Weighted clusters for the mixed-spin (1/2, 1) Heisenberg model on the triakis triangular lattice with centred triangles, J = (1, 0.3, 0.5, 0.8)

Spins 1/2 (A and B sites) and 1 (C sites) sit on the infinite triakis triangular lattice with centred triangles. Its 2D cell has nine sites (A, B1, B2, C1 to C6), and A(1,0) is A shifted by (1,0) cells. Each cell's 27 bonds form four symmetry classes:
class 1, J₁ = 1: A–A(1,0), A–A(0,1), A–A(1,−1) (making a connected net)
class 2, J₂ = 0.3: A–B1, A–B1(−1,0), A–B1(0,−1), A–B2, A–B2(0,−1), A–B2(1,−1) (making a connected net)
class 3, J₃ = 0.5: A–C1, A–C1(1,−1), A–C2, A–C2(0,−1), A–C3, A–C3(0,−1), A–C4(−1,0), A–C4(0,−1), A–C5, A–C5(−1,0), A–C6, A–C6(1,0) (spokes, making a connected net)
class 4, J₄ = 0.8: B1–C2, B1–C4, B1–C5, B2–C1, B2–C3, B2–C6(0,1) (spokes, making three-arm stars)
H = Σ J Sᵢ·Sⱼ counts each bond once, with ħ = 1. Bound the ground-state energy per site, e.

Bounds are rounded outwards (lower ones down, upper ones up). Unless stated otherwise, gaps and percentages come from the printed numbers.

Let c₁, c₂, c₃, c₄ be the means of ⟨S·S⟩ over each class. Then e = (1/3)c₁ + 0.2 c₂ + (2/3)c₃ + (8/15)c₄. Adding angular momenta shows 3c₄ ≥ −2 on a three-arm star (B1, C2, C4, C5), 6c₁ + 12c₃ ≥ −8 on an 18-arm star and c₁ + 2c₂ + 2c₃ + c₄ ≥ −7/4 on a tetrahedron (A, B1, A(0,1), C2). Multiplying by 13/90, 7/180 and 0.1 and summing gives e ≥ −0.7750.

Any state bounds e from above. These repeat a unit along the given cell vectors, perhaps with commuting or disjoint gates on top, so that interval arithmetic can evaluate them on the infinite lattice.
optimized unit | repeated by | e ≤
18 unentangled spins | (1,0) (1,−2) | −0.4669
nine spins with 27 commuting gates exp(−iθSᶻSᶻ), one a bond, in local axes | (1,0) (0,1) | −0.5896
one 10-site, one 9-site and two 4-site clusters | (1,0) (1,−3) | −0.5727
one 10-site and two 4-site clusters joined by one 4-site gate | (1,0) (1,−2) | −0.5769

For Anderson's cluster bound, spread one cell's total couplings, 3 for c₁, 1.8 for c₂, 6 for c₃ and 4.8 for c₄, over the matching terms in a cluster, to make an operator W. Averaged over its symmetry copies, ⟨W⟩ = 9e in the ground state, so e ≥ λ/9 for its lowest eigenvalue λ. The weights can be tuned, and other terms added with weights that cancel over equivalent places, since neither changes that average. These are six of 50 clusters tried with tuned weights, each the best trade-off of bound and simplicity in its size range, except IV, picked as a weaker contrast:
I, C1 with its three neighbours and two further sites: C1, B2, A(0,1), A, A(−1,1), B1(−1,0)
II, a class-2 bond with five of its 24 neighbours: A, B1, B2(0,−1), A(1,0), A(0,1), C2, C5
III, a triangle with five of its 23 neighbours: A, B1, C2, A(0,1), A(1,0), C5, C3, B2
IV, a class-1 triangle with six of its 52 neighbours: A, A(1,0), A(0,1), C3, C1(1,0), C6(1,0), B2, B2(1,0), B2(1,−1)
V, a triangle with seven of its 23 neighbours: A, B1, C2, A(0,1), A(1,0), C5, C4, C3, B2, C6(1,0)
VI, B1 with its six neighbours and five further sites: B1, C4, A(1,0), A(0,1), A, C2, C5, C1(1,0), C3, C6(1,0), B2, B2(1,−1)

The table has certified lower bounds on e, with the number of free weights in brackets. The gap is from a row's best bound to the best trial state's energy, relative to that energy's magnitude, 0.5896.
cluster | sites | bonds by class | equal weights | tuned weights | added pair terms | added four-site terms | gap | seconds
I | 6 | 3+5+2+1 | −1.0858 | −0.8436 (3) | none free | −0.8410 (4) | 43% | <0.1
II | 7 | 3+4+4+2 | −0.8536 | −0.7590 (4) | none free | −0.7568 (10) | 28% | 0.2
III | 8 | 3+5+6+3 | −0.8081 | −0.7133 (13) | −0.7083 (15) | −0.7035 (85) | 19% | 3
IV | 9 | 3+6+6+3 | −0.8665 | none free | none free | none free | 47% | <0.1
V | 10 | 3+5+10+4 | −0.7111 | −0.6582 (18) | −0.6557 (36) | not run | 11% | 6
VI | 12 | 3+7+12+5 | −0.7155 | −0.6568 (11) | −0.6534 (27) | not run | 11% | 20
On VI, tuned weights close 47% of the gap from −0.7155 and added pair terms 2.7%. The 8 sites of III beat the 9 of IV by 0.163.

Number the sites of VI from 1 to 12. Each row's terms share its weight evenly.
for | terms | equal weight | mean in a ground state of that W | tuned weight
c₁ | 3–4 | 1 | 0.146 | 0.6
c₁ | 3–5, 4–5 | 2 | 0.093 | 2.4
c₂ | 1–3, 1–4 | 18/35 | 0.177 | 0.9
c₂ | 1–5 | 9/35 | 0.172 | 0.4
c₂ | 3–12, 4–11 | 18/35 | 0.133 | 0.2
c₂ | 5–11, 5–12 | 18/35 | 0.143 | 0.3
c₃ | 2–3, 2–4 | 1 | −0.580 | 0.8
c₃ | 3–7, 4–6 | 1 | −0.553 | 1
c₃ | 3–8, 4–8 | 1 | −0.643 | 0.4
c₃ | 3–10, 4–9 | 1 | −0.442 | 0.7
c₃ | 5–6, 5–7 | 1 | −0.569 | 1.7
c₃ | 5–9, 5–10 | 1 | −0.491 | 1.4
c₄ | 1–2 | 0.96 | −0.642 | 1.5
c₄ | 1–6, 1–7 | 1.92 | −0.650 | 3.1
c₄ | 9–11, 10–12 | 1.92 | −0.993 | 0.2
Equal weights let c₄ be −0.993 on 9–11 but −0.642 on the equivalent 1–2. Tuning gives these two terms the weights 0.10 and 1.5, and both means become −0.651 in a mixture of the tuned W's lowest states. For total Sᶻ = 1, 2, 3, 4, 5, W's lowest levels are −5.9137, −5.9137, −5.9137, −5.9007, −5.8862, and no other sector goes below the least of them. With these rounded weights, interval Cholesky factorization proves W ≥ −5.9138, so e ≥ −0.6571. The table's −0.6568 comes from a separate certificate, with the weights tuned to seven decimals.

That optimum still tells apart operators that the lattice makes equivalent. Added terms equalize the sets (a), (b) and (c) in turn, each the best of up to four tried, using four of the 16 further free weights.
set | added terms | mean just before its turn | weight
(a) | S·S on 1–8 | −0.328 | 0.24
(a) | S·S on 1–9, 1–10 | −0.326 | 0.23
(a) | S·S on 6–11, 7–12 | −0.432 | −0.47
(b) | S·S on 2–8 | 0.944 | 0.29
(b) | S·S on 6–9, 7–10 | 0.903 | −0.29
(c) | S·S on 8–11, 8–12 | −0.589 | −0.04
(c) | S·S on 9–12, 10–11 | −0.484 | 0.04
The 15 earlier weights are now 0.99, 2.01, 1.64, 0.97, −0.5, −0.31, 1.17, 1.19, 0.78, 0.79, 1.25, 0.82, 1.47, 3.18, 0.15. With this rounding, W ≥ −5.8820, so e ≥ −0.6536, a gain of 0.0035. With unrounded weights, the three steps bring 69%, 22% and 9% of the gain. The table's −0.6534 comes from a separate certificate, with all 27 free weights tuned to seven decimals.

The best lower bound is the table's entry for VI with added pair terms, whose certificate isn't printed. So −0.6534 ≤ e ≤ −0.5896, which is 0.1227 to 0.1865 below the unentangled state's −0.4669.
uncertified mean | optimum of cluster VI | best trial state | difference × coefficient in e
c₁ | 0.1315 | 0.1846 | 0.0177
c₂ | 0.1814 | 0.1857 | 0.0009
c₃ | −0.5829 | −0.5088 | 0.0494
c₄ | −0.6467 | −0.6545 | −0.0042
The last column adds up to 0.0638, which is cluster VI's gap.

Retuning cluster V, without added terms, at other values of J₄ gives these bounds, beside its uncertified means:
J₄ | e ≥ | c₁ | c₂ | c₃ | c₄
0.2 | −0.4008 | 0.07 | 0.15 | −0.56 | −0.63
0.4 | −0.4857 | 0.10 | 0.17 | −0.57 | −0.64
0.6 | −0.5717 | 0.11 | 0.17 | −0.58 | −0.65
1 | −0.7451 | 0.13 | 0.18 | −0.58 | −0.65
1.2 | −0.8322 | 0.14 | 0.19 | −0.59 | −0.65
1.6 | −1.0072 | 0.15 | 0.19 | −0.59 | −0.66
Used as a trial state at another J₄, the original ground state has energy e + ((2/3)c₄)(J₄ − 0.8), which can't be below that row's bound. Since e ≤ −0.5896, J₄ = 1.6 gives c₄ ≥ (−1.0072 + 0.5896)/(8/15) ≥ −0.783 and J₄ = 0.2 gives c₄ ≤ (−0.4008 + 0.5896)/(−0.4) ≤ −0.472.